The best order of 7 unequal parallel dipoles in a quartic well

7 classical particles move on the x axis: 3 of kind A (moment q = 2, trap energy 0.5x⁴), 2 of kind B (moment q = 3, trap energy 0.75x⁴), 1 of kind C (moment q = 6, trap energy 1.5x⁴) and 1 of kind D (moment q = 9, trap energy 2.25x⁴). A pair at distance r adds qq′/r³. Find the order in the ground state, and enclose its energy E₀.

Bounds, including the cost of other orders, are rounded outwards (lower ones down, upper ones up), and the closest rival's energy down and its slack up. Percentages come from the printed bounds.

In a fixed order each pair energy is convex in x′ − x, so it lies above its tangent at trial positions, a constant force 3qq′/r⁴. The particles then decouple. With G the net force on one from the others, minimizing qx⁴/4 − Gx gives E ≥ E_trial − Σ [qx⁴/4 − Gx + ¾(G⁴/q)^(1/3)] for that whole order. Take AADBCBA at −2.808, −2.059, −1.059, 0.018, 0.995, 1.971, 2.793. For each later particle, a row gives the distance, the pair energy and the force on that particle.
A₁ | 0.749, 9.51951, 38.1289 | 1.749, 3.36436, 5.7708 | 2.826, 0.26585, 0.2822 | 3.803, 0.21817, 0.1721 | 4.779, 0.05497, 0.0345 | 5.601, 0.02276, 0.0122
A₂ | 1, 18, 54 | 2.077, 0.66964, 0.9672 | 3.054, 0.42128, 0.4138 | 4.03, 0.09167, 0.0682 | 4.852, 0.03502, 0.0217
D₃ | 1.077, 21.61308, 60.2036 | 2.054, 6.2315, 9.1015 | 3.03, 0.97059, 0.961 | 3.852, 0.31493, 0.2453
B₄ | 0.977, 19.3014, 59.2673 | 1.953, 1.20819, 1.8559 | 2.775, 0.28078, 0.3035
C₅ | 0.976, 19.36079, 59.5106 | 1.798, 2.06449, 3.4446
B₆ | 0.822, 10.80279, 39.4262
particle | G | qx³ | slack
A₁ | −44.4007 | −44.2814 | 0.00015
A₂ | −17.342 | −17.4582 | 0.00027
D₃ | −10.7406 | −10.6888 | 4.4×10⁻⁵
B₄ | 0.0263 | 2×10⁻⁵ | 0.0036
C₅ | 5.9995 | 5.9104 | 0.00022
B₆ | 23.004 | 22.9711 | 1.6×10⁻⁵
A₇ | 43.4535 | 43.5755 | 0.00016
The rows' pair energies sum to 13.44562 + 19.21761 + 29.1301 + 20.79037 + 21.42528 + 10.80279, and the trap adds 86.11785. The minimum for AADBCBA is therefore in [200.9251, 200.9297].

trial for AADBCBA | lower | upper | gap/E₀
equal spacing 0.9 from −2.7, matched to the equilibrium | 43 | 215 | 86%
equilibrium rounded to 0.1 | 192.3 | 201.6 | 4.6%
equilibrium rounded to 0.01 | 200.71 | 200.94 | 0.11%
equilibrium rounded to 0.001 | 200.9251 | 200.9297 | 0.0023%

The closest rival, AACBDBA, taken at −2.817, −2.073, −1.172, −0.196, 0.883, 1.963, 2.788, has the unbalanced forces −0.0882, 0.1077, −0.098, 0.1367, 0.0037, −0.1069, 0.0213, so it can't go below its energy less its slack, 201.271 − 0.053 = 201.218. Certifying all 210 orders (up to reflection) at their equilibria, in interval arithmetic, took 0.4 s. The table has the lowest 14 and the highest two.
rank | order | spacings | E, at least
1 | AADBCBA | 0.75, 1.00, 1.08, 0.98, 0.98, 0.82 | 200.9295
2 | AACBDBA | 0.74, 0.90, 0.98, 1.08, 1.08, 0.83 | 201.271
3 | ABCADBA | 0.82, 0.97, 0.90, 0.99, 1.08, 0.82 | 201.404
4 | AADCBBA | 0.75, 1.00, 1.25, 0.97, 0.83, 0.82 | 202.93
5 | AADBBCA | 0.75, 0.99, 1.06, 0.82, 0.96, 0.98 | 203.06
6 | AACDBBA | 0.75, 0.90, 1.25, 1.07, 0.83, 0.82 | 203.50
7 | AABCDBA | 0.74, 0.76, 0.97, 1.26, 1.08, 0.83 | 203.54
8 | AABDCBA | 0.74, 0.76, 1.07, 1.26, 0.98, 0.82 | 203.72
9 | ABDABCA | 0.82, 1.07, 0.97, 0.75, 0.96, 0.98 | 203.92
10 | ABADCBA | 0.81, 0.76, 0.98, 1.25, 0.98, 0.82 | 203.99
11 | ABACDBA | 0.81, 0.75, 0.88, 1.25, 1.08, 0.82 | 204.11
12 | AABDBCA | 0.73, 0.76, 1.06, 1.07, 0.97, 0.98 | 204.27
13 | AADACBB | 0.75, 1.00, 0.98, 0.89, 0.96, 0.86 | 204.32
14 | ABDBACA | 0.82, 1.07, 1.06, 0.75, 0.88, 0.98 | 204.33
209 | CAAABBD | 0.84, 0.63, 0.63, 0.69, 0.77, 1.01 | 242.84
210 | CBAAABD | 0.92, 0.69, 0.63, 0.63, 0.70, 1.00 | 243.71
The first equilibrium's energy is at most 200.9296. So 200.9295 ≤ E₀ ≤ 200.9296, and the ground state is AADBCBA. Any inequivalent order costs at least 0.34 more, about 0.17% of E₀.